Lower bounds from spin-reflection positivity for a C₁₀H₁₀ non-Kekulé diradical with one hexagon in the Hubbard model

The molecule is C₁₀H₁₀, with the SMILES [CH2]C=Cc1cccc([CH2])c1. Its 10 carbons, numbered in that order, have one π orbital each, and the 10 bonds are 1–2–…–9, 4–10 and 8–10. The Hamiltonian is H = −t Σ hᵢⱼ + U Σ nᵢ↑nᵢ↓, where hᵢⱼ = Σσ (c†ᵢσ cⱼσ + h.c.) hops along a bond. Here t = 1 and U = 3, so energies are in units of t.

E(M) is the lowest energy of this finite lattice model with 10 π electrons and Sᶻ = M, that is, with total spin at least M. We certify these energies and the spin gap.

Bounds are rounded outwards (lower ones down, upper ones up), unless marked ≈. Differences and percentages come from the printed numbers, and errors marked < are rounded up.

Atoms 1, 3, 5, 7, 9 and 10 form one sublattice, against four in the other, and we start from half the difference, M = 1. Exchange particles and holes for the down spins, with a sign on one sublattice. A state becomes a 210×210 matrix W, indexed by the occupations a of six up electrons and b of six down holes. H acts as L(W) = TW + WT + D∘W, where T is the spinless hopping, ∘ multiplies entries, and D(a, b) = 18 − 3a·b. The cross term is minus a Gram matrix.

Replacing a Hermitian W by |W| can't raise that term and changes no other, so some lowest state has W₀ ⪰ 0 (Lieb). If W ≻ 0 and L(W) ⪰ eW, then E(1) tr(W₀W) = tr(W₀L(W)) ≥ e tr(W₀W). This matrix form of Barta's bound needs only 210×210 factorizations for 44,100 amplitudes. The Hückel levels are ±2.209, ±1.629, ±1.212, ±1 and 0 (twice). W = 1 has L(W) = 2T, so the lowest six give e ≈ 2×(−6.050) = −12.100. The best determinant found gives −5.88022 and a converged Lanczos vector −6.73592. Errors below are measured from the latter, as shares of the correlation energy between the two, 0.85570.

The matrix exp(−βT) is a projected spin-density-wave state, and multiplying its entries by exp(−gD), a Gutzwiller factor, keeps it positive. With tr W² = 1 and δ = 10⁻⁷ added to the diagonal, the largest e and the Rayleigh quotient bracket E(1) (a dash is below −100):

β | g = 0 | g = 0.05 | g = 0.1 | g = 0.2 | g = 0.3
0.3 | [−8.5, −4.5] | [−8.8, −4.1] | [−9.2, −3.7] | [−9.8, −3.0] | [−10.3, −2.3]
0.5 | [−9.9, −5.6] | [−7.68, −5.4] | [−8.1, −5.1] | [−8.8, −4.3] | [−9.4, −3.5]
0.7 | [−35, −5.91] | [−11.6, −5.98] | [−7.41, −5.87] | [−8.1, −5.2] | [−8.8, −4.4]
1.5 | [–, −5.5] | [−45, −6.10] | [−18, −6.43] | [−8.1, −6.49] | [−8.1, −5.94]
3 | [–, −5.2] | [−61, −5.86] | [−28, −6.29] | [−18, −6.58] | [−13.6, −6.22]
10 | [–, −5.1] | [–, −5.79] | [–, −6.23] | [−97, −6.54] | [−84, −6.21]

The best lower bound here, at β = 0.7 and g = 0.1, errs by 79%, and the best upper bound, at β = 3 and g = 0.2, by 18%. The latter state's own lower bound is worse than that of W = 1. Lanczos vectors grown from W = 1 needn't be positive, so δ is tuned for their lower bounds.

steps | least eigenvalue of W | δ | E(1) ≥ | error | E(1) ≤ | error
4 | −0.03 | 0.1 | −8.39 | 193% | −5.579 | 135%
8 | −0.01 | 0.1 | −8.06 | 155% | −6.584 | 18%
12 | −0.003 | 0.03 | −9.03 | 268% | −6.7298 | 0.72%
16 | −4×10⁻⁴ | 0.003 | −8.35 | 189% | −6.73570 | 0.026%
24 | 10⁻⁶ | 10⁻⁴ | −6.768 | 3.7% | −6.73592 | <0.002%

After 78 Lanczos steps, W's eigenvalues begin 0.869, 0.228, 0.215, 0.158 and 0.151. With δ = 10⁻⁹ it proves −6.73593 ≤ E(1) ≤ −6.73592, in 0.3 s. Other sectors go the same way.

M | size of W | free electrons | E(M) ≥ | E(M) ≤ | E(M) − E(M − 1)
0 | 252 | −12.100 | −6.7360 | −6.7359 | –
1 | 210 | −12.100 | −6.7360 | −6.7359 | [−0.0001, 0.0001]
2 | 120 | −10.100 | −5.5851 | −5.5850 | [1.1508, 1.1510]
3 | 45 | −7.676 | −4.1930 | −4.1929 | [1.3920, 1.3922]
4 | 10 | −4.418 | −2.3548 | −2.3547 | [1.8381, 1.8383]
5 | 1 | 0.000 | 0.0000 | 0.0000 | [2.3547, 2.3548]

So E(1) belongs to a triplet, no state lies more than 0.0001 below it, and the lowest state of higher spin is 1.1508 to 1.1510 above it, against 2.000 for free electrons.